Proving the ground-state spin of a pentagonal pyramid as the repulsion varies

The six sites have one orbital each, and the 10 bonds are 1–2–3–4–5–6, 1–5, 1–6, 2–6, 3–6 and 4–6. The Hamiltonian is H = −t Σ hᵢⱼ + U Σ nᵢ↑nᵢ↓, where hᵢⱼ = Σσ (c†ᵢσ cⱼσ + h.c.) hops along a bond. Here t = −1, so energies are in units of |t|.

E(S) is the finite model's lowest energy with four electrons and total spin S. Which spin is lowest at each point of 0 ≤ U ≤ 1.5?

Lower bounds are rounded down, intervals where the spin is proved are rounded inwards, and those that contain a crossing outwards. Percentages come from the printed intervals.

The one-electron levels are −1.618 (twice), −1.449, 0.618 (twice) and 3.449, so four free electrons close a shell below a gap of 0.169. Values on a grid prove nothing in between, but each E is a minimum of functions linear in U, and so is concave. It therefore lies above the chord through any two lower bounds, between their points, and below the straight line ⟨H(U)⟩ of any one trial state, whose slope is that state's number of doubly occupied sites. The lower bounds below come from verified Cholesky factorizations (the numbers of multiplets are 105 for S = 0 and 105 for S = 1; 0.08 s in all), and the lines from the lowest state at each point, rounded upwards.

U | E(0) ≥ | line above E(0) | E(1) ≥ | line above E(1) | other spins ≥
0 | −6.4722 | −6.4721 + 0.8001U | −6.3036 | −6.3035 + 0.4592U | −4.0676
0.52 | −6.0827 | −6.4464 + 0.6996U | −6.0814 | −6.2873 + 0.3961U | −4.0676
0.6 | −6.0273 | −6.4381 + 0.6848U | −6.0501 | −6.282 + 0.3867U | −4.0676
1.5 | −5.6024 | −6.1562 + 0.3693U | −5.7464 | −6.1838 + 0.2917U | −4.0676

The lines above E(1) from U = 0.6 and 1.5 meet at U ≈ 1.03368, at a height of −5.8823. The nearest rival chord, under E(0), is at −5.8226 there and clears both ends too, so S = 1 on that whole interval. Between U = 0.52 and 0.6, the chord under E(1) minus the line −6.4464 + 0.6996U above E(0) goes from 0.001208 to −0.02346, which gives S = 0 from 0.52 up to 0.5239. Between U = 0.6 and 0.52, the chord under E(0) minus the line −6.282 + 0.3867U above E(1) goes from 0.02268 to −0.001784, which gives S = 1 from 0.6 down to 0.526. The points were chosen one at a time, each near the middle of a long stretch that was still open. Using every interval's chords and the lines from its two ends, they decide this much:

point added | proved | share of the range left open
0 and 1.5 | S = 0 on (0, 0.39); S = 1 on (1.01, 1.5) | 41%
0.6 | S = 0 on (0, 0.512); S = 1 on (0.537, 1.5) | 1.7%
0.52 | S = 0 on (0, 0.5239); S = 1 on (0.5247, 1.5) | 0.053%

The singlet and the triplet cross somewhere in 0.5239 ≤ U ≤ 0.5247. At U = 0.52 their lines' slopes are 0.6996 and 0.3961, so raising U favours the triplet.